The anatomy of a DQG certificate for CH₃Al, (8e, 9o)

The model geometry is C3v, with these bond lengths in Å: Al–C 2.00; each C–H 1.10. Angle: H1–C–H2 107°. H is the Coulomb Hamiltonian of 8 electrons in the 9 natural orbitals of a ¹A′ CASSCF/def2-SVP solution, with 7 inner orbitals (6 a′, 1 a″) kept full. This finite model is defined by its integrals in double precision, and its lower bounds say nothing about the continuum.

Orbitals (Cs labels; main atomic weights):
1 (a′): σ(C–H); H 1s 46%, C 2p 27%
2 (a′): σ(C–H1); C 2p 55%, H1 1s 29%
3 (a″): σ(C–H2, C–H3); C 2p 55%, H2/H3 1s 44%
4 (a′): on Al; Al 3s 76%, Al 3p 22%
5 (a′), 6 (a″): Al 3p
7 (a′): σ*(C–H); H 1s 50%, C 2s 33%
8 (a′): σ*(C–H1); C 2p 39%, H1 1s 33%, non-valence 11%
9 (a″): σ*(C–H2, C–H3); H2/H3 1s 50%, C 2p 39%, non-valence 11%

The determinant Φ with occupations |222200000⟩ lies at −281.3934 hartree. E is H's lowest singlet eigenvalue, in millihartree (mEh) from there, and −E will be called the correlation energy. Which spin and symmetry blocks of the D, Q and G conditions carry the lower bound, and which squares hold its slack?

Energy bounds are rounded outwards (lower ones down, upper ones up). The gaps and percentages that follow come from the printed numbers, except the channels' shares in Φ and Ψ, which are rounded to add up to 100%.

⟨H⟩ is linear in the one- and two-electron density matrices (the moments), so its minimum under conditions that every state obeys is a lower bound, here certified in interval arithmetic. The minimizing moments are called the optimum. With annihilators a, occupations n = a†a and their total N, ⟨B†B⟩ ≥ 0 for any linear combination B of monomials aa (D), a†a† (Q) or a†a (G). The moments are spin-invariant, and obey the sum rules ⟨X(N − 8)⟩ = ⟨XS_z⟩ = 0 for X = 1 or a†a. So the 8 electrons form 10 singlet and 18 triplet pairs, and the 10 holes 15 and 30. The singlet operators are P(p,q) = (a_p↑a_q↓ + a_q↑a_p↓)/√2, P(p,p) = a_p↑a_p↓ and C(p,q) = (a†_p↑a_q↑ + a†_p↓a_q↓)/√2, and the triplets are represented by R(p,q) = a_p↑a_q↑ and M(p,q) = a†_p↑a_q↓. Each condition thus splits into a singlet and a triplet channel, which are matrices with a row for each operator.

Full CI (2,688 ¹A′ functions) gives a state Ψ with the leading weights |222200000⟩ 0.911, |222020000⟩ 0.030, |222002000⟩ 0.030, |112200110⟩ 0.0047, |121200101⟩ 0.0047, |220200002⟩ 0.0037 and occupations 1.982, 1.980, 1.980, 1.876, 0.062, 0.062, 0.020, 0.019, 0.019. Ψ proves E ≤ −84.83 and is numerically exact, so a lower bound's gap to that is its own slack. DQG gives E ≥ −89.79 in 0.8 s, a gap of 4.96 mEh, or 5.8% of the correlation energy.

The multipliers found write H − L = Σ w B†B, with L the bound and w ≥ 0 in mEh, up to the sum rules and the spin average. So in Φ the squares add up to −L = 89.79 mEh. These are the largest, with the leading terms of each normalized B (all such details are uncertified).
block | terms of B that annihilate Φ | its other terms | w | ⟨B†B⟩ in Φ | product
G singlet A′ | 0.49 C(1,7) + 0.45 C(2,8) − 0.45 C(3,9) + … | 0.28 C(4,4) − 0.13 C(1,1) + 0.08 C(8,2) − 0.08 C(9,3) + 0.08 C(7,1) + … | 1394 | 0.019 | 26.5
D singlet A′ | 0.69 P(5,5) + 0.69 P(6,6) + … | 0.25 P(4,4) + … | 306 | 0.062 | 19.0
G triplet A′ | 0.63 M(1,7) + 0.54 M(2,8) − 0.54 M(3,9) + … | −0.07 M(7,1) − 0.07 M(8,2) + 0.07 M(9,3) + … | 606 | 0.015 | 9.09
G singlet A′ | 0.42 C(5,5) + 0.42 C(6,6) − 0.33 C(2,8) + … | 0.42 C(4,4) − 0.18 C(1,1) − 0.12 C(2,2) − 0.12 C(3,3) + … | 722 | 0.0089 | 6.43
That is 68% of the sum.

In Ψ they add up to the gap, and the bound would be exact if every B annihilated Ψ. These are the largest there.
block | terms of B that annihilate Φ | its other terms | w | ⟨B†B⟩ in Ψ | product
G singlet A″ | 0.51 C(8,9) − 0.51 C(9,8) − 0.49 C(2,3) + … | none above 0.01 | 149 | 0.0023 | 0.343
G singlet A″ | 0.59 C(1,3) − 0.56 C(7,9) + 0.37 C(1,9) + … | 0.02 C(9,1) − 0.02 C(7,3) + … | 486 | 0.00063 | 0.306
G singlet A′ | 0.59 C(1,2) + 0.56 C(7,8) − 0.37 C(1,8) + … | −0.16 C(2,2) + 0.16 C(3,3) + … | 486 | 0.00063 | 0.306
D triplet A′ | 0.61 R(2,7) + 0.55 R(1,8) − 0.41 R(2,8) + … | none above 0.01 | 746 | 0.00040 | 0.298
That is 25% of the sum.

Each channel's share of those two sums, over all its squares before rounding, and the bound without it:
channel | rows | in Φ | in Ψ | E ≥ without it | factor on the gap
D singlet | 45 | 25% | 8% | −94.59 | ×1.97
D triplet | 36 | < 1% | 18% | −92.28 | ×1.50
Q singlet | 45 | 5% | 6% | −91.78 | ×1.40
Q triplet | 36 | < 1% | < 1% | −89.79 | ×1.00
G singlet | 81 | 54% | 54% | −383 | ×60.1
G triplet | 81 | 16% | 14% | −96.77 | ×2.41

Without the G singlet, the optimum violates G, for example on orbitals 5, 6 [Al 3p], 8 [σ*(C–H1)] and 9 [σ*(C–H2, C–H3)]. Take B₁ = a†₆↓a₈↓ and B₂ = a†₅↑a₉↑.
rounded mean of | Ψ | optimum
B₁†B₁ = (1−n₆↓)n₈↓ = n₈↓ − n₆↓n₈↓ | 0.009 | 0.004
B₂†B₂ = (1−n₅↑)n₉↑ = n₉↑ − n₅↑n₉↑ | 0.009 | 0.004
B₁†B₂ = a†₈↓a₆↓a†₅↑a₉↑ = −a†₅↑a†₈↓a₉↑a₆↓ | 0.000 | −0.039
In the last column the cross term's size exceeds the Cauchy–Schwarz limit √(0.004×0.004) = 0.004. For B = B₁ + B₂, ⟨B†B⟩ = 0.004 + 0.004 − 2×0.039 = −0.070, against 0.018 in Ψ.

Without the G triplet, the optimum violates G, for example on orbitals 1 [σ(C–H)], 4 [on Al], 5 [Al 3p] and 8 [σ*(C–H1)]. Take B₁ = a†₅↑a₄↓, B₂ = a†₄↑a₅↓ and B₃ = a†₁↑a₈↓.
rounded mean of | Ψ | optimum
B₁†B₁ = n₄↓(1−n₅↑) = n₄↓ − n₄↓n₅↑ | 0.9380 | 0.9384
B₂†B₂ = (1−n₄↑)n₅↓ = n₅↓ − n₄↑n₅↓ | 0.0309 | 0.0307
B₃†B₃ = (1−n₁↑)n₈↓ = n₈↓ − n₁↑n₈↓ | 0.0022 | 0.0069
B₁†B₂ = a†₄↓a₅↑a†₄↑a₅↓ = −a†₄↑a†₄↓a₅↓a₅↑ | 0.1701 | 0.1733
B₁†B₃ = a†₄↓a₅↑a†₁↑a₈↓ = −a†₁↑a†₄↓a₈↓a₅↑ | 0.0007 | 0.0312
B₂†B₃ = a†₅↓a₄↑a†₁↑a₈↓ = −a†₁↑a†₅↓a₈↓a₄↑ | 0.0002 | −0.0003
For B = B₁ − 4B₂ − 2B₃, the last column gives ⟨B†B⟩ = 0.9384 + 16×0.0307 + 4×0.0069 − 8×0.1733 − 4×0.0312 − 16×0.0003 = −0.0588, against 0.0808 in Ψ.

Without the D singlet, the optimum violates D, for example on orbitals 4 [on Al] and 5, 6 [Al 3p]. Take B₁ = a₄↓a₄↑, B₂ = a₆↓a₆↑ and B₃ = a₅↓a₅↑.
rounded mean of | Ψ | optimum
B₁†B₁ = n₄↑n₄↓ | 0.938 | 0.926
B₂†B₂ = n₆↑n₆↓ | 0.031 | 0.019
B₃†B₃ = n₅↑n₅↓ | 0.031 | 0.019
B₁†B₂ = a†₄↑a†₄↓a₆↓a₆↑ | −0.170 | −0.185
B₁†B₃ = a†₄↑a†₄↓a₅↓a₅↑ | −0.170 | −0.185
B₂†B₃ = a†₆↑a†₆↓a₅↓a₅↑ | 0.031 | −0.018
For B = B₁ + 2B₂ + 2B₃, the last column gives ⟨B†B⟩ = 0.926 + 4×0.019 + 4×0.019 − 4×0.185 − 4×0.185 − 8×0.018 = −0.546, against 0.074 in Ψ.

Without the D triplet, the optimum violates D, for example on orbitals 2 [σ(C–H1)], 3 [σ(C–H2, C–H3)], 8 [σ*(C–H1)] and 9 [σ*(C–H2, C–H3)]. Take B₁ = a₈↑a₂↑ and B₂ = a₉↑a₃↑.
rounded mean of | Ψ | optimum
B₁†B₁ = n₂↑n₈↑ | 0.0018 | −0.0001
B₂†B₂ = n₃↑n₉↑ | 0.0018 | −0.0001
B₁†B₂ = a†₂↑a†₈↑a₉↑a₃↑ | 0.0007 | 0.0012
The last column's −0.0001 for B₁ is already impossible, and the cross term makes it worse. For B = B₁ − B₂, ⟨B†B⟩ = −0.0001 − 0.0001 − 2×0.0012 = −0.0026, against 0.0022 in Ψ.

Without the Q singlet, the optimum violates Q, for example on orbitals 2 [σ(C–H1)] and 8 [σ*(C–H1)]. Take B₁ = a†₈↑a†₈↓ and B₂ = a†₂↑a†₂↓.
rounded mean of | Ψ | optimum
B₁†B₁ = (1−n₈↑)(1−n₈↓) = 1 − n₈↑ − n₈↓ + n₈↑n₈↓ | 0.9858 | 0.9867
B₂†B₂ = (1−n₂↑)(1−n₂↓) = 1 − n₂↑ − n₂↓ + n₂↑n₂↓ | 0.0053 | 0.0039
B₁†B₂ = a₈↓a₈↑a†₂↑a†₂↓ = a†₂↑a†₂↓a₈↓a₈↑ | −0.0629 | −0.0779
In the last column the cross term's size exceeds the Cauchy–Schwarz limit √(0.9867×0.0039) = 0.0620. For B = B₁ + 10B₂, ⟨B†B⟩ = 0.9867 + 100×0.0039 − 20×0.0779 = −0.1813, against 0.2578 in Ψ.

Dropping a single symmetry block of G gives these lower bounds, and factors on the gap.
symmetry | rows | singlet | triplet
A′ | 45 | −375 (×58.5) | −96.36 (×2.32)
A″ | 36 | −103.45 (×3.75) | −90.52 (×1.15)